Raising a lower bound a few operators at a time: one C–N π bond and one Si–C σ bond of the molecule N=C(N)[SiH3] with the three bonds at C each 32° out of plane

The molecule CH₆N₂Si (SMILES N=C(N)[SiH3], with its heavy atoms numbered from the left), with the three bonds at C each 32° out of plane. Bond lengths in Å: N1–C 1.27; C–Si 1.90. We keep 4 electrons in 4 atom-centred combinations of RHF/6-31G orbitals, and freeze the other 36. They are 1 = sp(C→Si), 2 = sp(Si→C), 3 = p(N1), 4 = p(C).

Let a_p and b_p remove an up and a down electron from orbital p, and E_pq = a_p†a_q + b_p†b_q. Then H = Σ h_pq E_pq + ½ Σ (pq|rs) (E_pq E_rs − δ_qr E_ps) is defined by these rounded integrals, with h_pq = h_qp and (pq|rs) = (qp|rs) = (rs|pq). Any others are set to zero. That can drop small repulsion integrals, apart from their mean field, which we add to h. With that and the rounding, this H is only a model of the active space. Energies are in millihartree.
h11 = −1864, h22 = −1127, h33 = −1439, h44 = −1662, h12 = −301, h13 = 8, h14 = −21, h23 = −46, h24 = −105, h34 = −149
(11|11) = 724, (11|22) = 345, (11|33) = 309, (11|44) = 564, (22|22) = 433, (22|33) = 246, (22|44) = 286, (33|33) = 696, (33|44) = 348, (44|44) = 650
(12|12) = 13, (13|13) = 2, (14|14) = 63, (23|23) = 2, (24|24) = 11, (34|34) = 5
(11|12) = 28, (11|13) = −5, (11|14) = 21, (11|23) = 3, (11|24) = 3, (11|34) = −15, (22|12) = 14, (22|13) = −5, (22|14) = 34, (22|23) = 5, (22|24) = 31, (33|12) = 6, (33|13) = 8, (33|14) = 11, (33|23) = 3, (33|24) = 2, (33|34) = −10, (44|12) = 16, (44|13) = 2, (44|14) = −10, (44|23) = 3, (44|24) = −20, (44|34) = −10
(12|14) = 3, (12|24) = 5, (13|14) = −6, (13|24) = −2, (14|24) = 11, (23|24) = 2

E₀ is the lowest energy of this finite-basis H for 4 electrons with total spin 0. ⟨H⟩ is linear in the moments γ_pq = ⟨E_pq⟩ and Γ(pq|rs) = ⟨E_pq E_rs⟩ − δ_qr γ_ps, the spin-free one- and two-electron reduced density matrices (RDMs). As H is real, we can take the state to be real, with γ_pq = γ_qp and Γ(pq|rs) = Γ(rs|pq) = Γ(qp|sr). Minimizing ⟨H⟩ over all values of the moments that meet a chosen set of necessary conditions is a semidefinite program, and gives a lower bound (the variational 2-RDM method, or bootstrap).

Our operators are the excitations E_pq, the triplet excitations M_pq = √6 b_p†a_q, the singlet pairs S_pq = b_q a_p + b_p a_q, the triplet pairs T_pq = √6 a_q a_p, the hole pairs S† and T†, and c_p = √2 a_p and c†. The square roots only clear fractions. Averaging a state over all directions of its spin leaves γ and Γ unchanged, so we always do so, for trial states too. Then γ and Γ determine the averages of our operators' products. Normal ordering gives
⟨E_pq†E_rs⟩ = δ_pr γ_qs + Γ(qp|rs)
⟨M_pq†M_rs⟩ = 3δ_pr γ_qs − Γ(qp|rs) − 2Γ(qs|rp)
⟨T_pq†T_rs⟩ = Γ(pr|qs) − Γ(ps|qr)
For holes, add 2δ_pq w_rs + 2δ_rs w_pq − δ_ps w_rq − δ_rq w_ps to each Γ(pq|rs), where w = δ − γ.

The N-representability conditions that we impose are:
- Sum rules, two for the number of electrons and one for the total spin: Σ γ_pp = 4, Σ_r Γ(pq|rr) = 3γ_pq and Σ_r Γ(pr|rq) = 0.
- Box bounds: 0 ≤ γ_pp ≤ 2, 0 ≤ Γ(pp|qq) ≤ 4, and any other γ is within ±1 and Γ within ±2.
- ⟨A†A⟩ ≥ 0 for each single operator A above.
- The square O†O has ⟨O†O⟩ ≥ 0 for every real combination O of the operators in a chosen basis, so that their moment matrix ⟨A†B⟩ is positive semidefinite. It has a block for each type of operator, and the constant 1 counts as type E. Complete blocks give the P (S, T), Q (S†, T†) and G (E, M) conditions.

This H is small enough to diagonalize, so we do that first. To make a trial state, we take the main kets of the exact lowest state, and optimize and round their amplitudes. This trial state, which we don't normalize, gives an upper bound. In its kets, pq creates the singlet pair a_p†b_q† + a_q†b_p†, and pp creates a_p†b_p†.
ψ = 100|11 34⟩ + 84|11 33⟩ + 79|12 34⟩ + 54|12 33⟩ + 52|11 44⟩ + 44|12 44⟩ + 40|22 34⟩ + 34|11 23⟩ + 26|22 44⟩ + 24|22 33⟩ + 20|11 24⟩ − 19|13 22⟩ − 13|14 22⟩ − 12|13 44⟩ − 7|23 44⟩ − 7|33 44⟩ + 5|14 23⟩ + 4|11 22⟩ + 4|14 33⟩
Its energy is U ≈ −4746.103, and its correlation energy, counted from the determinant of its most occupied natural orbitals, is 46. The orbitals hold 1.39, 0.66, 1.07 and 0.88 electrons. By the gap we mean U minus the lower bound, and by a gain or loss a rise or fall of the lower bound. We also solve with complete blocks beforehand, and use that bound and E₀ to judge our progress and decide when to stop.

We start with these operators in the basis:
Complete blocks: S, S†
The bound is then −4970.2.

At each step we look for single operators or small groups that would rule out the current minimizer, and shortlist them, mainly by cheap estimates that use ψ. We try each candidate by solving again, and keep the one that raises the bound most per operator. Those that we show or work through are picked afterwards: the winner, and a sample that favours large gains and violations. Choices are made before rounding, and ties or very near ties are broken arbitrarily. Gains, losses and computed bounds follow from the rounded gaps, so a very small gain or loss shows as zero. Moments, matrix entries, weights and other diagnostics are each rounded from unrounded values, so they can disagree in the last digits, or show as zero when small. Numbers are computed in floating point unless they are called proved. Proved bounds are rounded outwards, and the windows between them come from the printed numbers, as do percentages. By the minimizer we mean the optimal moments, taken near their analytic centre if they aren't unique.

The dual solution is a certificate: it writes ⟨H⟩ as the bound plus nonnegative terms, such as weighted squares. A term's slack is its value in ψ, so the slacks add up to the gap and show where the bound, or ψ, falls short. In a tight certificate, an operator's square can therefore have a large weight only if the operator nearly annihilates ψ. A certificate's split into squares isn't unique, so squares that we quote in different places can come from different splits.

Step 1. The gap is 224.1. We try 22 candidates, and show 11.
Slack in each block or other part of the certificate, leaving out any that rounds to zero: box bounds 128, single operators 68, S 18, S† 10.
(a) The minimizer has Γ(13|34) = −2 (−0.21 in ψ; coefficient 0 in ⟨H⟩), γ11 = 1.22, γ14 = −0.03, γ44 = 0.84, Γ(13|31) = −1.13 and Γ(34|43) = 0.55. For O = E31 + 0.7 E34,
⟨O†O⟩ = [γ11 + Γ(13|31)] + 0.49[γ44 + Γ(34|43)] + 1.4[γ14 + Γ(13|34)] = 0.09 + 0.68 − 2.84 = −2.07, against 1.1 in ψ.
Adding E31 and E34 would constrain Γ(13|34), whose box-bound term has slack 48. They gain 56.6.
(b) The minimizer has Γ(14|22) = −1.90 (−0.14 in ψ; coefficient 68 in ⟨H⟩, counting every term with this moment), γ22 = 0.81, Γ(11|22) = 0.73, Γ(12|21) = 0.44, Γ(12|24) = 2, Γ(22|44) = 1.35 and Γ(24|42) = −0.79. For O = M12 − M42,
⟨O†O⟩ = [3γ22 − 2Γ(11|22) − Γ(12|21)] + [3γ22 − 2Γ(22|44) − Γ(24|42)] + 2[Γ(12|24) + 2Γ(14|22)] = 0.53 + 0.52 − 3.60 = −2.55, against 1.4 in ψ.
Adding M12 and M42 would constrain Γ(12|24), whose box-bound term has slack 17. They gain 39.0.
(c) The minimizer has γ33 = 1.13. For O = E13 + 0.7 E43,
⟨O†O⟩ = [γ33 + Γ(13|31)] + 0.49[γ33 + Γ(34|43)] + 1.4Γ(13|34) = 0.00 + 0.82 − 2.80 = −1.98, against 0.92 in ψ.
Adding E13 and E43 would constrain Γ(13|34), whose box-bound term has slack 48. They gain 66.3.
Gains from other candidates: E12 and E42 → 65.6; T12 and T24 → 55.0; T13 and T14 → 17.8; T13 and T34 → 52.1; T12†, T23† and T34† → 41.5; T13† and T34† → 55.0; T14† and T34† → 23.7; T23† and T24† → 17.8.
We keep E13 and E43.

Step 2. The gap is 157.8. We try 23 candidates, and show 11.
Terms with most slack, taking at most one from each block: the square of E13 + 0.19 E43 with weight 96 has 34; 14(2 + Γ(13|44)) has 26; the square of T23 with weight 17 has 16.
(a) The minimizer has Γ(13|44) = −2 (−0.12 in ψ; coefficient 4 in ⟨H⟩), Γ(13|22) = 1.74 (−0.16 in ψ; coefficient −10 in ⟨H⟩), γ22 = 0.81, γ33 = 1.13, γ44 = 0.84, Γ(13|31) = −1.07, Γ(22|22) = 0.20, Γ(22|44) = 1.28 and Γ(44|44) = 0.16. For O = E13 + 0.8 E44 − 0.7 E22,
⟨O†O⟩ = [γ33 + Γ(13|31)] + 0.64[γ44 + Γ(44|44)] + 0.49[γ22 + Γ(22|22)] + 1.6Γ(13|44) − 1.4Γ(13|22) − 1.12Γ(22|44) = 0.06 + 0.64 + 0.49 − 3.20 − 2.44 − 1.43 = −5.88, against 0.85 in ψ.
Adding E22 and E44 would constrain Γ(13|44), whose box-bound term has slack 26. They gain 59.0, and separately they gain 22.7 and 24.5.
(b) For O = E13 − 0.8 E22,
⟨O†O⟩ = [γ33 + Γ(13|31)] + 0.64[γ22 + Γ(22|22)] − 1.6Γ(13|22) = 0.06 + 0.65 − 2.78 = −2.07, against 1.2 in ψ.
Adding E22 gains 22.7.
Gains from other candidates: E21 → 5.9; E22, E31 and E44 → 60.3; E44 → 24.5; T12, T14 and T34 → 41.0; T13 and T14 → 17.9; T14 and T34 → 25.4; T12†, T23† and T34† → 41.0; T14† and T34† → 23.7; T23† and T24† → 17.9.
We keep E22 and E44. The operator E44 − 0.9 E43 takes an electron from the antibonding combination of p(C) and p(N1), φ4 − 0.9φ3 (where φ_p is orbital p), which holds only 0.09 electrons. So its square averages to only 0.25 in ψ, against 1.1 for E44 alone. The new certificate has E44 in the square of E44 − 0.63 E22 − 0.38 E43 − 0.07 E13, with weight 70, and its cross terms with E44 supply −53 of the coefficient −298 of γ34 in ⟨H⟩.

Step 3. The gap is 98.8. We try 22 candidates, and show 10.
Slack by part: box bounds 27, single operators 24, E 39, S 4, S† 5.
Terms with most slack: the square of E22 − 0.94 E44 − 0.62 E13 − 0.08 E43 with weight 32 has 31; the square of T23 with weight 12 has 12; the square of T14† with weight 12 has 12.
(a) The minimizer has Γ(13|42) = 2 (−0.40 in ψ; coefficient −4 in ⟨H⟩), γ22 = 0.73, γ44 = 0.86, Γ(11|22) = 0.89, Γ(12|21) = 0.21, Γ(12|43) = −1.67, Γ(33|44) = 0.93 and Γ(34|43) = 0.40. For O = M12 + M34,
⟨O†O⟩ = [3γ22 − 2Γ(11|22) − Γ(12|21)] + [3γ44 − 2Γ(33|44) − Γ(34|43)] − 2[Γ(12|43) + 2Γ(13|42)] = 0.20 + 0.32 − 4.66 = −4.14, against 1.2 in ψ.
Adding M12 and M34 gains 8.2.
(b) The minimizer has Γ(13|41) = −0.13 (−0.60 in ψ; coefficient −12 in ⟨H⟩), Γ(13|31) = −0.96 (−0.70 in ψ; coefficient 2 in ⟨H⟩), γ33 = 1.09, γ34 = 0.87 and Γ(14|41) = −0.02. For O = E13 − 0.6 E14,
⟨O†O⟩ = [γ33 + Γ(13|31)] + 0.36[γ44 + Γ(14|41)] − 1.2[γ34 + Γ(13|41)] = 0.13 + 0.30 − 0.89 = −0.46, against 0.14 in ψ.
Adding E14 gains 15.1.
Gains from other candidates: E11 → 4.3; E11, E24 and E42 → 35.2; E21 → 14.6; E24 → 12.0; E24, E31 and E42 → 27.2; E42 → 11.4; T14 and T23 → 7.3; T14† and T23† → 7.3.
We keep E14, which moves an electron from p(C) to sp(C→Si). The operator E14 − 0.9 E13 takes an electron from the antibonding combination of p(C) and p(N1), φ4 − 0.9φ3, which holds only 0.09 electrons. So its square averages to only 0.073 in ψ, against 0.27 for E14 alone. The new certificate has E14 in the square of E13 + 0.74 E44 − 0.62 E14 − 0.57 E22 + …, with weight 25, and its cross terms with E14 supply 18 of the coefficient 68 of Γ(14|22) in ⟨H⟩.

Step 4. The gap is 83.7. We try 22 candidates, and show 11.
(a) The minimizer has Γ(33|44) = 1.12 (0.66 in ψ), Γ(22|33) = 0.17 (0.66 in ψ), Γ(22|44) = 0.82 (0.58 in ψ), γ22 = 0.72, γ33 = 1.11, γ44 = 0.86, Γ(22|22) = 0.16, Γ(33|33) = 0.37 and Γ(44|44) = 0.16. For O = E44 − 0.7 E22 − 0.6 E33,
⟨O†O⟩ = [γ44 + Γ(44|44)] + 0.49[γ22 + Γ(22|22)] + 0.36[γ33 + Γ(33|33)] − 1.4Γ(22|44) − 1.2Γ(33|44) + 0.84Γ(22|33) = 1.02 + 0.43 + 0.53 − 1.15 − 1.34 + 0.14 = −0.37, against 1.0 in ψ.
Adding E33 gains 22.7.
(b) The minimizer has Γ(13|24) = 2 (−0.01 in ψ; coefficient −4 in ⟨H⟩) and Γ(14|23) = −1.97 (0.03 in ψ; coefficient 0 in ⟨H⟩). For A = T12† and B = T34†,
⟨A†A⟩ = 6 − 3γ11 − 3γ22 + Γ(11|22) − Γ(12|21) = 0.84
⟨A†B⟩ = Γ(13|24) − Γ(14|23) = 3.97, ⟨B†B⟩ = 6 − 3γ33 − 3γ44 + Γ(33|44) − Γ(34|43) = 0.94
So O = A − B has ⟨O†O⟩ = −6.2, against 0.28 in ψ.
Adding T12† and T34† gains 6.1.
Gains from other candidates: E11 → 11.1; E21 → 17.2; E24 → 12.2; E32 → 7.4; E34 → 4.6; M12 and M34 → 8.9; T12 and T34 → 6.1; T14 and T23 → 7.3; T14† and T23† → 7.3.
We keep E33, which counts the electrons in p(N1).

Step 5. The gap is 61.0. We try 22 candidates, and show 11.
Terms with most slack: the square of E44 − 0.53 E22 − 0.43 E43 − 0.24 E14 + … with weight 122 has 22; 4.0(2 − Γ(13|42)) has 10; 4.0(2 − Γ(13|24)) has 8.
(a) The minimizer has Γ(11|24) = 2 (0.35 in ψ; coefficient 6 in ⟨H⟩), Γ(12|41) = −1.80 (−0.21 in ψ; coefficient 6 in ⟨H⟩), Γ(11|22) = 0.66, Γ(11|44) = 0.85, Γ(12|21) = 0.38 and Γ(14|41) = −0.36. For O = T12 − 0.9 T14,
⟨O†O⟩ = [Γ(11|22) − Γ(12|21)] + 0.81[Γ(11|44) − Γ(14|41)] − 1.8[Γ(11|24) − Γ(12|41)] = 0.28 + 0.98 − 6.84 = −5.58, against 0.63 in ψ.
Adding T12 and T14 would constrain Γ(11|24), whose box-bound term has slack 7. They gain 6.5.
(b) The minimizer has Γ(13|42) = 2 (−0.40 in ψ; coefficient −4 in ⟨H⟩), γ33 = 1.12, γ44 = 0.86, Γ(13|31) = −0.84 and Γ(24|42) = −0.40. For O = E13 − E24,
⟨O†O⟩ = [γ33 + Γ(13|31)] + [γ44 + Γ(24|42)] − 2Γ(13|42) = 0.28 + 0.46 − 4.00 = −3.26, against 1.8 in ψ.
Adding E24 would constrain Γ(13|42), whose box-bound term has slack 10. It gains 15.2.
(c) The minimizer has Γ(13|24) = 2 (−0.01 in ψ; coefficient −4 in ⟨H⟩) and γ22 = 0.68. For O = E13 − E42,
⟨O†O⟩ = [γ33 + Γ(13|31)] + [γ22 + Γ(24|42)] − 2Γ(13|24) = 0.28 + 0.28 − 4.00 = −3.44, against 0.81 in ψ.
Adding E42 would constrain Γ(13|24), whose box-bound term has slack 8. It gains 15.2.
Gains from other candidates: E21 → 10.8; E32 → 7.7; E34 → 13.6; M12 and M34 → 7.5; T12, T14 and T34 → 14.6; T12 and T34 → 7.5; T12†, T23† and T34† → 14.6; T23† and T34† → 6.5.
We keep E24, which moves an electron from p(C) to sp(Si→C).

If a square averages to −v at the minimizer, forcing it up to zero should raise the bound by about kv²/2, where k is its stiffness. A new operator often gains more than that, since it allows other squares too. One extra solve gives the stiffness of every square: 1/k = gᵀ(∇²Φ)⁻¹g, where g is the gradient of that average with respect to the independent moments, and Φ = −μ Σ log det is the interior-point solver's barrier, summed over the blocks and scalar inequalities, at the central path's point with μ = gap/200. These estimates can be a poor guide, so we leave them out at steps where box bounds account for much of the gap, and out of a step's table, or its set of worked examples, if that has an estimate far above the gap.

Step 6. The gap is 45.8. We try 22 candidates, and show 10.
(a) The minimizer has Γ(14|23) = −1.96 (0.03 in ψ; coefficient 0 in ⟨H⟩). For A = M42, B = M13 and C = M41,
⟨A†A⟩ = 3γ22 − 2Γ(22|44) − Γ(24|42) = 0.91
⟨A†B⟩ = −Γ(13|24) − 2Γ(14|23) = 1.93, ⟨B†B⟩ = 3γ33 − 2Γ(11|33) − Γ(13|31) = 0.77
⟨A†C⟩ = 3γ12 − 2Γ(12|44) − Γ(14|42) = 1.67, ⟨B†C⟩ = −3Γ(13|14) = −0.11, ⟨C†C⟩ = 3γ11 − 2Γ(11|44) − Γ(14|41) = 2.70
So O = A − 0.9B − 0.4C has ⟨O†O⟩ = −2.9, against 1.0 in ψ.
Adding M13, M41 and M42 would give the enlarged matrix the lowest eigenvalue −1.5, whose eigenvector's square has stiffness 29, which suggests a gain of 33. They gain 7.3.
(b) The minimizer has Γ(24|33) = −0.43 (0.19 in ψ; coefficient 4 in ⟨H⟩). For A = E33, B = E34, C = E24 and D = E44,
⟨A†A⟩ = γ33 + Γ(33|33) = 1.53
⟨A†B⟩ = γ34 + Γ(33|34) = 1.36, ⟨B†B⟩ = γ44 + Γ(34|43) = 1.39
⟨A†C⟩ = Γ(24|33) = −0.43, ⟨B†C⟩ = Γ(24|43) = −0.03, ⟨C†C⟩ = γ44 + Γ(24|42) = 0.48
⟨A†D⟩ = Γ(33|44) = 0.77, ⟨B†D⟩ = Γ(34|44) = 0.31, ⟨C†D⟩ = Γ(24|44) = 0.12, ⟨D†D⟩ = γ44 + Γ(44|44) = 1.07
So O = A − 0.8B + 0.7C − 0.5D has ⟨O†O⟩ = −0.43, against 0.51 in ψ.
Adding E34 would give eigenvalue −0.23 and stiffness 5.0, so we expect 0.1. It gains 13.8.
Gains from other candidates: E12 → 3.7; E21 → 9.0; E42 → 11.7; M13, M23 and M42 → 8.0; T12, T14 and T34 → 12.8; T12 and T34 → 7.3; T12† and T34† → 7.3; T23† and T34† → 4.7.
We keep E34, which moves an electron from p(C) to p(N1). The operator E34 − 0.9 E33 takes an electron from the antibonding combination of p(C) and p(N1), φ4 − 0.9φ3, which holds only 0.09 electrons. So its square averages to only 0.23 in ψ, against 1.5 for E34 alone. The new certificate has E34 in the square of E44 − 0.63 E22 − 0.48 E43 + 0.37 E34 − 0.35 E33 + …, with weight 101.

Step 7. The gap is 32.0. We try 22 candidates, and show 11.
Slack by part: box bounds 8.0, single operators 0.6, E 16.4, S 3.2, S† 3.8.
Terms with most slack: the square of E44 − 0.71 E22 − 0.48 E43 − 0.38 E14 + … with weight 96 has 14; 4.0(2 − Γ(13|24)) has 8.
(a) The minimizer has Γ(24|33) = −0.34 (0.19 in ψ; coefficient 4 in ⟨H⟩), Γ(11|24) = 0.93 (0.35 in ψ; coefficient 6 in ⟨H⟩), γ11 = 1.36, γ33 = 1.08, γ44 = 0.90, Γ(11|11) = 0.85, Γ(11|33) = 1.58, Γ(24|42) = −0.33 and Γ(33|33) = 0.37. For O = E24 + 0.9 E33 − 0.8 E11,
⟨O†O⟩ = [γ44 + Γ(24|42)] + 0.81[γ33 + Γ(33|33)] + 0.64[γ11 + Γ(11|11)] + 1.8Γ(24|33) − 1.6Γ(11|24) − 1.44Γ(11|33) = 0.57 + 1.17 + 1.41 − 0.61 − 1.49 − 2.28 = −1.23, against 0.89 in ψ.
Adding E11 gains 10.2.
(b) The minimizer has Γ(13|24) = 2 (−0.01 in ψ; coefficient −4 in ⟨H⟩), γ22 = 0.67 and Γ(13|31) = −0.76. For O = E13 − E42,
⟨O†O⟩ = [γ33 + Γ(13|31)] + [γ22 + Γ(24|42)] − 2Γ(13|24) = 0.32 + 0.34 − 4.00 = −3.34, against 0.81 in ψ.
Adding E42 gains 10.8.
(c) The minimizer has Γ(13|24) = 2 (−0.01 in ψ; coefficient −4 in ⟨H⟩) and Γ(14|23) = −1.96 (0.03 in ψ; coefficient 0 in ⟨H⟩). For A = T12† and B = T34†,
⟨A†A⟩ = 6 − 3γ11 − 3γ22 + Γ(11|22) − Γ(12|21) = 0
⟨A†B⟩ = Γ(13|24) − Γ(14|23) = 3.96, ⟨B†B⟩ = 6 − 3γ33 − 3γ44 + Γ(33|44) − Γ(34|43) = 0.09
So O = A − B has ⟨O†O⟩ = −7.8, against 0.28 in ψ.
Adding T12† and T34† gains 7.9.
Gains from other candidates: the constant → 10.2; E12 → 5.6; E31 → 10.5; M14 and M32 → 3.9; T12 and T14 → 2.4; T12 and T34 → 7.9; T13 and T34 → 5.1; T12† and T24† → 5.1.
We keep E42, which moves an electron from sp(Si→C) to p(C).

Step 8. The gap is 21.21. We try 24 candidates, and show 13.
Slack by part: single operators 0.8, E 14.0, S 3.0, S† 3.4.
Terms with most slack: the square of E44 − 0.62 E22 − 0.48 E43 − 0.36 E14 + … with weight 105 has 11.
(a) The minimizer has Γ(23|44) = −0.30 (0.04 in ψ; coefficient 6 in ⟨H⟩). For A = E44, B = E32, C = E43 and D = E22,
⟨A†A⟩ = γ44 + Γ(44|44) = 1.11
⟨A†B⟩ = Γ(23|44) = −0.30, ⟨B†B⟩ = γ22 + Γ(23|32) = 0.39
⟨A†C⟩ = γ34 + Γ(34|44) = 1.22, ⟨B†C⟩ = Γ(23|43) = 0.06, ⟨C†C⟩ = γ33 + Γ(34|43) = 1.74
⟨A†D⟩ = Γ(22|44) = 0.68, ⟨B†D⟩ = Γ(22|23) = 0.04, ⟨C†D⟩ = Γ(22|34) = 0.49, ⟨D†D⟩ = γ22 + Γ(22|22) = 0.81
So O = A + 0.7B − 0.6C − 0.5D has ⟨O†O⟩ = −0.22, against 0.31 in ψ.
Adding E32 would give eigenvalue −0.20 and stiffness 160, so we expect 3.2. It gains 4.71.
(b) The minimizer has Γ(13|42) = 0.04 (−0.40 in ψ; coefficient −4 in ⟨H⟩), Γ(13|32) = −0.76 (−0.51 in ψ; coefficient 0 in ⟨H⟩), γ33 = 1.08, γ34 = 0.87, γ44 = 0.89, Γ(13|31) = −0.76, Γ(23|32) = −0.28, Γ(23|42) = −0.18 and Γ(24|42) = −0.33. For O = E13 + E23 − 0.7 E24,
⟨O†O⟩ = [γ33 + Γ(13|31)] + [γ33 + Γ(23|32)] + 0.49[γ44 + Γ(24|42)] + 2Γ(13|32) − 1.4Γ(13|42) − 1.4[γ34 + Γ(23|42)] = 0.32 + 0.80 + 0.27 − 1.52 − 0.06 − 0.97 = −1.16, against 0.11 in ψ.
Adding E23 would give eigenvalue −0.66 and stiffness 0.80, so we expect 0.17. It gains 9.30.
Gains from other candidates: E11 → 8.86; E12 → 7.86; E21 → 6.71; E31 → 2.37; E41 → 7.91; M12, M13 and M23 → 3.12; T13 and T34 → 3.74; T24 and T34 → 6.38; T12† and T24† → 3.74; T14†, T24† and T34† → 7.16; T24† and T34† → 6.60.
We keep E23, which moves an electron from p(N1) to sp(Si→C). The operator E23 + 1.5 E13 puts an electron into the bonding combination of sp(Si→C) and sp(C→Si), φ2 + 1.5φ1, which already holds 1.98 electrons. So its square averages to only 0.073 in ψ, against 0.76 for E23 alone. The new certificate has E23 in the square of E13 + 0.84 E23 + 0.52 E44 − 0.25 E22 + …, with weight 42, and its cross terms with E23 supply −17 of the coefficient −92 of γ23 in ⟨H⟩.

Step 9. The gap is 11.91. We try 22 candidates, and show 10.
Terms with most slack: the square of E44 − 0.53 E33 + 0.5 E34 − 0.48 E22 + … with weight 98 has 4.8; the square of S24 − 0.87 S14 + 0.43 S23 − 0.36 S12 + … with weight 57 has 1.5.
The off-diagonal moments that lower the minimizer's energy most, relative to ψ, are γ24 = 0.238 (0.227 in ψ; coefficient −210 in ⟨H⟩), Γ(14|22) = −0.164 (−0.140 in ψ; coefficient 68 in ⟨H⟩) and Γ(14|14) = −0.038 (−0.027 in ψ; coefficient 63 in ⟨H⟩).
add | lowest eigenvector of the enlarged matrix | eigenvalue −v | eigenvector's square in ψ | k | kv²/2 | gain
E11 | 0.6 E33 − 0.5 E22 − 0.5 E11 + 0.4 E44 + … | −0.055 | 0.0041 | 1300 | 2.0 | 3.40
E12 | 0.6 E44 − 0.5 E22 − 0.4 E12 − 0.3 E14 + … | −0.039 | 0.012 | 6100 | 4.6 | 4.51
E31 | 0.6 E42 − 0.5 E44 + 0.3 E22 + 0.3 E31 + … | −0.016 | 0.035 | 2500 | 0.32 | 0.79
T12, T14 | T12 − 0.3 T14 | −0.079 | 0.0050 | 520 | 1.6 | 1.48
T12, T14, T34 | 0.8 T12 + 0.6 T34 − 0.2 T14 | −0.13 | 0.006 | 95 | 0.80 | 1.93
T12, T24 | 0.9 T12 − 0.4 T24 | −0.086 | 0.0012 | 320 | 1.2 | 1.06
T13, T34 | T34 + 0.1 T13 | −0.040 | 0.014 | 2500 | 2.0 | 2.03
T24, T34 | T34 + 0.2 T24 | −0.030 | 0.018 | 1300 | 0.59 | 0.92
T12†, T24† | T12† − 0.1 T24† | −0.040 | 0.014 | 2500 | 2.0 | 2.03
T13†, T34† | 0.9 T34† + 0.4 T13† | −0.086 | 0.0012 | 320 | 1.2 | 1.06
We keep E12, which moves an electron from sp(Si→C) to sp(C→Si). The new certificate has E12 in the square of E44 − 0.63 E22 + 0.43 E34 − 0.38 E12 + …, with weight 103.

Step 10. The gap is 7.40. We try 22 candidates, and show 6.
Off the diagonal, the energy is lowered most by Γ(14|14) = −0.039 (−0.027 in ψ; coefficient 63 in ⟨H⟩), Γ(14|22) = −0.145 (−0.140 in ψ; coefficient 68 in ⟨H⟩) and Γ(24|42) = −0.273 (−0.242 in ψ; coefficient 11 in ⟨H⟩).
add | eigenvector | −v | in ψ | k | kv²/2 | gain
1 | 0.5 E33 − 0.5 E14 − 0.2 E24 − 0.6 + … | −0.0053 | 0.0017 | 11000 | 0.15 | 1.12
E11 | 0.6 E33 − 0.5 E11 − 0.4 E14 + 0.3 E12 + … | −0.019 | 0.0049 | 1100 | 0.20 | 1.12
E32 | 0.7 E14 − 0.5 E32 − 0.3 E42 − 0.2 E13 + … | −0.029 | 0.013 | 380 | 0.16 | 0.55
M14, M33, M44 | 0.7 M33 + 0.7 M44 − 0.3 M14 | −0.011 | 0.010 | 2200 | 0.13 | 0.14
T12, T34 | 0.9 T34 + 0.5 T12 | −0.052 | 0.030 | 100 | 0.14 | 0.18
T13†, T34† | 0.9 T34† + 0.4 T13† | −0.031 | 0.0008 | 1200 | 0.58 | 0.93
We keep the constant.

Step 11. The gap is 6.28. We try 22 candidates, and show 10.
(a) The minimizer has Γ(14|23) = 0.09 (0.03 in ψ; coefficient 0 in ⟨H⟩). For A = E14, B = E24, C = E13 and D = E32,
⟨A†A⟩ = γ44 + Γ(14|41) = 0.271
⟨A†B⟩ = Γ(14|42) = −0.397, ⟨B†B⟩ = γ44 + Γ(24|42) = 0.629
⟨A†C⟩ = γ34 + Γ(13|41) = 0.279, ⟨B†C⟩ = Γ(13|42) = −0.384, ⟨C†C⟩ = γ33 + Γ(13|31) = 0.36
⟨A†D⟩ = Γ(14|23) = 0.086, ⟨B†D⟩ = Γ(23|24) = 0.016, ⟨C†D⟩ = Γ(13|23) = −0.021, ⟨D†D⟩ = γ22 + Γ(23|32) = 0.35
So O = A + 0.4B − 0.3C − 0.3D has ⟨O†O⟩ = −0.017, against 0.025 in ψ.
Adding E32 would give eigenvalue −0.038 and stiffness 380, so we expect 0.27. It gains 0.65.
(b) The minimizer has γ44 = 0.884 (0.877 in ψ) and γ14 = −0.072 (−0.066 in ψ; coefficient −42 in ⟨H⟩). For A = T34† and B = T13†,
⟨A†A⟩ = 6 − 3γ33 − 3γ44 + Γ(33|44) − Γ(34|43) = 0.160
⟨A†B⟩ = 3γ14 + Γ(13|34) − Γ(14|33) = −0.399, ⟨B†B⟩ = 6 − 3γ11 − 3γ33 + Γ(11|33) − Γ(13|31) = 0.87
So O = A + 0.5B has ⟨O†O⟩ = −0.022, against 0.0019 in ψ.
Adding T13† and T34† would give eigenvalue −0.020 and stiffness 6300, so we expect 1.3. They gain 1.22.
(c) The minimizer has Γ(12|21) = 0.440 (0.40 in ψ; coefficient 13 in ⟨H⟩), Γ(12|24) = 0.266 (0.241 in ψ; coefficient 10 in ⟨H⟩), Γ(11|22) = 0.600, Γ(14|22) = −0.133, Γ(22|44) = 0.61 and Γ(24|42) = −0.25. For O = T12 − 0.5 T24,
⟨O†O⟩ = [Γ(11|22) − Γ(12|21)] + 0.25[Γ(22|44) − Γ(24|42)] − [Γ(12|24) − Γ(14|22)] = 0.160 + 0.215 − 0.399 = −0.024, against 0.0019 in ψ.
Adding T12 and T24 would give eigenvalue −0.020 and stiffness 6300, so we expect 1.3. They gain 1.22.
Gains from other candidates: E31 → 0.30; E41 → 0.41; M11, M14 and M22 → 0.44; T12, T14 and T34 → 0.76; T12, T24 and T34 → 1.31; T12†, T13† and T34† → 1.31; T12†, T23† and T34† → 0.76.
We keep E32, which moves an electron from sp(Si→C) to p(N1).

Step 12. The gap is 5.63. We try 15 candidates, and show 6.
Slack by part: E 2.1, S 2.2, S† 1.3.
Terms with most slack: the square of E33 − 0.61 E13 − 0.55 E23 − 1.38 + … with weight 151 has 1.3; the square of S23 − 0.82 S13 + 0.39 S24 + 0.38 S22 + … with weight 64 has 1.2; the square of S12† + 0.71 S22† + 0.62 S24† + 0.53 S14† + … with weight 61 has 0.9.
add | eigenvector | −v | in ψ | k | kv²/2 | gain
E21 | 0.6 E22 + 0.5 E14 + 0.3 E12 − 0.2 E21 + … | −0.0046 | 0.0042 | 32000 | 0.34 | 0.63
E31 | 0.7 E32 − 0.4 E31 − 0.4 E14 + 0.2 E44 + … | −0.0086 | 0.0036 | 12000 | 0.44 | 0.84
E41 | 0.5 E41 + 0.4 E32 − 0.4 E23 − 0.4 E42 + … | −0.0074 | 0.0078 | 3500 | 0.10 | 0.28
M14, M33, M44 | 0.7 M33 + 0.7 M44 − 0.3 M14 | −0.012 | 0.010 | 3000 | 0.22 | 0.22
T12, T14 | T12 − 0.3 T14 | −0.010 | 0.0046 | 6000 | 0.30 | 0.32
T13†, T34† | 0.9 T34† + 0.4 T13† | −0.016 | 0.0006 | 7700 | 1.0 | 0.97
We keep E31, which moves an electron from sp(C→Si) to p(N1).

Step 13. The gap is 4.79. We try 22 candidates, and show 10.
Off the diagonal, the energy is lowered most by γ34 = 0.8786 (0.8762 in ψ; coefficient −298 in ⟨H⟩), Γ(14|41) = −0.621 (−0.610 in ψ; coefficient 63 in ⟨H⟩), Γ(12|12) = 0.288 (0.316 in ψ; coefficient 13 in ⟨H⟩) and Γ(12|22) = 0.252 (0.263 in ψ; coefficient 28 in ⟨H⟩).
add | eigenvector | −v | in ψ | k | kv²/2 | gain
E11, E21 | 0.6 E12 + 0.5 E22 − 0.4 E11 − 0.2 E21 + … | −0.0048 | 0.0036 | 26000 | 0.30 | 0.34
E21 | 0.7 E22 + 0.4 E12 − 0.3 E44 − 0.2 E21 + … | −0.0027 | 0.0026 | 74000 | 0.27 | 0.34
E21, E41 | 0.5 E42 + 0.5 E22 − 0.5 E41 + 0.2 E13 + … | −0.0046 | 0.0041 | 7300 | 0.08 | 0.40
M11, M22, M24 | 0.7 M22 + 0.7 M11 − 0.2 M24 | −0.0053 | 0.012 | 2800 | 0.04 | 0.04
M14, M33, M44 | 0.7 M33 + 0.7 M44 − 0.3 M14 | −0.012 | 0.010 | 2600 | 0.19 | 0.16
T12, T14 | T12 − 0.3 T14 | −0.0069 | 0.0047 | 5900 | 0.14 | 0.14
T12, T24 | 0.9 T12 − 0.4 T24 | −0.011 | 0.0007 | 7200 | 0.44 | 0.47
T12†, T24† | T12† − 0.09 T24† | −0.0025 | 0.0085 | 5000 | 0.02 | 0.01
T13†, T23†, T34† | T34† + 0.3 T13† − 0.1 T23† | −0.012 | 0.0009 | 7100 | 0.51 | 0.61
T13†, T34† | 0.9 T34† + 0.4 T13† | −0.011 | 0.0007 | 7200 | 0.44 | 0.47
We keep E21, which moves an electron from sp(C→Si) to sp(Si→C). The operator E21 − 1.5 E22 takes an electron from the antibonding combination of sp(C→Si) and sp(Si→C), φ1 − 1.5φ2, which holds only 0.07 electrons. So its square averages to only 0.19 in ψ, against 1.8 for E21 alone. The new certificate has E21 in the square of E22 + 0.53 E12 − 0.23 E21 − 0.2 E44 − 1.06 + …, with weight 138, and its cross terms with E21 supply 13 of the coefficient 32 of Γ(12|44) in ⟨H⟩.

Step 14. The gap is 4.45. We try 18 candidates, and show 8.
(a) The minimizer has Γ(34|43) = 0.653 (0.639 in ψ; coefficient 5 in ⟨H⟩). For A = M33, B = M44 and C = M14,
⟨A†A⟩ = 3γ33 − 3Γ(33|33) = 2.092
⟨A†B⟩ = −Γ(33|44) − 2Γ(34|43) = −1.971, ⟨B†B⟩ = 3γ44 − 3Γ(44|44) = 1.998
⟨A†C⟩ = −2Γ(13|34) − Γ(14|33) = 0.453, ⟨B†C⟩ = −3Γ(14|44) = −0.037, ⟨C†C⟩ = 3γ44 − 2Γ(11|44) − Γ(14|41) = 0.93
So O = A + B − 0.4C has ⟨O†O⟩ = −0.036, against 0.025 in ψ.
Adding M14, M33 and M44 would give eigenvalue −0.018 and stiffness 3400, so we expect 0.55. They gain 0.54.
(b) The minimizer has Γ(12|21) = 0.445 (0.40 in ψ; coefficient 13 in ⟨H⟩), Γ(12|24) = 0.260 (0.241 in ψ; coefficient 10 in ⟨H⟩), Γ(11|22) = 0.603, Γ(14|22) = −0.125, Γ(22|44) = 0.596 and Γ(24|42) = −0.243. For O = T12 − 0.5 T24,
⟨O†O⟩ = [Γ(11|22) − Γ(12|21)] + 0.25[Γ(22|44) − Γ(24|42)] − [Γ(12|24) − Γ(14|22)] = 0.1580 + 0.2098 − 0.3850 = −0.0172, against 0.0019 in ψ.
Adding T12 and T24 would give eigenvalue −0.015 and stiffness 12000, so we expect 1.4. They gain 1.29.
(c) The minimizer has Γ(34|43) = 0.653 (0.639 in ψ; coefficient 5 in ⟨H⟩) and γ44 = 0.882 (0.877 in ψ). For A = T34† and B = T13†,
⟨A†A⟩ = 6 − 3γ33 − 3γ44 + Γ(33|44) − Γ(34|43) = 0.159
⟨A†B⟩ = 3γ14 + Γ(13|34) − Γ(14|33) = −0.385, ⟨B†B⟩ = 6 − 3γ11 − 3γ33 + Γ(11|33) − Γ(13|31) = 0.839
So O = A + 0.5B has ⟨O†O⟩ = −0.016, against 0.0019 in ψ.
Adding T13† and T34† would give eigenvalue −0.015 and stiffness 12000, so we expect 1.4. They gain 1.29.
Gains from other candidates: E41 → 0.06; M24, M33 and M44 → 0.22; T12† and T14† → 0.09; T12† and T24† → 0.10; T23† and T34† → 0.41.
We keep T12 and T24. To see why T12 and T24 go together, note that T12|11 23⟩ = T24|12 34⟩. These kets have amplitudes 34 and 79 in ψ, so they cancel in T12 − 0.43 T24. Its square averages to 0.0016 in ψ, against 0.18 for T12 alone. The new certificate has T24 in the square of T12 − 0.46 T24, with weight 100.

Step 15. The gap is 3.16. We try 17 candidates.
Slack by part: E 1.20, S 0.38, S† 1.51, T 0.07.
Off the diagonal, the energy is lowered most by Γ(14|41) = −0.621 (−0.610 in ψ; coefficient 63 in ⟨H⟩), γ34 = 0.8785 (0.8762 in ψ; coefficient −298 in ⟨H⟩), Γ(14|14) = −0.031 (−0.027 in ψ; coefficient 63 in ⟨H⟩) and Γ(11|14) = −0.055 (−0.048 in ψ; coefficient 42 in ⟨H⟩).
As a check, we then solve for each operator not yet in block E, with these gains: E11 → 0.00; E41 → 0.30.
And for each not yet in block T: T13 → 0.00; T14 → 0.13; T23 → 0.02; T34 → 0.02.
The best of these is also the best of our candidates. We keep E41, which moves an electron from sp(C→Si) to p(C). The new certificate has E41 in the square of E22 + 0.54 E12 − 0.18 E41 − 1.35 + …, with weight 194.

In tables, O combines the new operators, and perhaps some already in the basis, so that its square has a negative average at the minimizer.

Steps 16 to 18, showing only what we keep:
step | gap | add | O | ⟨O†O⟩ | in ψ | gain
16 | 2.855 | T13, T34 | T34 − 0.5 T12 + 0.2 T13 | −0.015 | 0.0044 | 0.552
17 | 2.303 | T14 | T34 + 0.2 T13 − 0.15 T14 | −0.0025 | 0.0037 | 0.116
18 | 2.187 | T23 | T12 − 0.8 T34 − 0.35 T24 − 0.2 T23 | −0.0018 | 0.0012 | 0.073

Step 19. The gap is 2.114. We try 1 candidate.
Slack by part: E 0.82, S 0.24, S† 0.78, T 0.27.
Gains from some candidates: M14, M33, M41 and M44 → 0.038.
A larger group can help where its members can't. So when progress is slow, we may also add many of a block's operators at once, and repeatedly drop those that the certificate needs least. Of the groups along the way that are small enough for one step (never over 14) and keep over 15% of the gain that the pruning starts with, we take the one that gains most per operator. Blocks that are hardly violated or lack fewer than four operators are left out. A dash means that the operators added gain too little to be worth pruning, or that pruning left no such group.
block | lowest eigenvalue if complete | missing operators | gain from all | group left by pruning | its gain | per operator
M | −0.024 | 16 | 0.772 | M12, M14, M21, M23, M31, M33, M41, M43, M44 | 0.587 | 0.065
We keep M12, M14, M21, M23, M31, M33, M41, M43 and M44.

With 31 operators added, the bound is −4747.630 and the gap is 1.527. We stop here, because little is left to gain in this way.

To judge what completing one block would gain, we can add up kv²/2 over the negative eigenvectors that it would have at the last minimizer:
block | lowest eigenvalue | Σ kv²/2 | gain
E | 0 | 0 | 0.000
M | −0.029 | 0.22 | 0.185
T† | 0 | 0 | 0.000
Completing every block, which gives all of P, Q and G, would leave a gap of 1.342. Adding the T1 and T2 conditions as well, ⟨O†O + OO†⟩ ≥ 0 for every cubic O, would leave 0.051.

A cheaper search takes the candidate with the highest score per operator at each step, without trying the others. Let −v be the lowest eigenvalue that the candidate's block would have at the minimizer, and s the average in ψ of that eigenvector's square. To offset the factors √6, we divide the violations in blocks M, T and T† by 3 before comparing them. From the same start, each score picks up to 13 operators, and stops sooner if it finds no candidate that fits. These are its picks, and the gap after each:
By the violation v: E13 and E42 → 216.1; E24 → 208.1; E11 → 197.8; E43 → 130.4; E44 → 96.1; E12 → 85.6; E33 → 40.1; E14 → 29.04; E23 → 15.47; E34 → 6.82; E41 → 6.46; E22 → 5.87.
By the relative violation v/(v + s): T12 and T24 → 169.1; T34 → 161.7; T14 → 124.5; T13 → 106.8; T23 → 45.1; M33 and M34 → 44.9; M31 → 44.3; M32 → 43.8; M44 → 43.8; M24 → 43.5; M14 → 43.1.
By their product v²/(v + s): E13, E31, E42 and E44 → 178.1; E12 → 114.0; E11 and E33 → 61.7; E41 → 25.55; E32 → 21.71; E43 → 15.73; E34 → 6.88; E14 and E22 → 5.81.
The search above left 5.63 after 13 operators.

The sum-of-squares certificate for the conditions that we chose, rounded to rational numbers and verified in exact arithmetic, proves E₀ ≥ −4747.630. These are some of its main squares:
weight | operator | slack
288 | E33 + 0.41 E22 − 0.3 E34 − 1.4 + … | 0.32
232 | E22 + 0.58 E12 − 0.29 E21 − 1.02 + … | 0.28
73 | S11† + 0.91 S12† + 0.36 S14† + 0.32 S24† + … | 0.09
64 | E44 − 0.85 E14 + 0.34 E32 − 1.06 + … | 0.18
46 | M44 + 0.78 M33 − 0.38 M12 − 0.36 M43 + … | 0.18
32 | S34 − 0.81 S44 − 0.61 S33 − 0.36 S24 + … | 0.14
Note that S11†|22 34⟩ = −S12†|12 34⟩. These kets have amplitudes 40 and 79 in ψ, so they cancel in S11† + 0.51 S12†. Its square averages to 0.0068 in ψ, against 0.26 for S11† alone.

With the trial state, we have proved −4747.630 ≤ E₀ ≤ −4746.102, a window of 1.528, or 3.3% of ψ's correlation energy. Our earlier diagonalization gave E₀ ≈ −4746.154, so the lower bound is off by 1.476 and the upper by 0.052.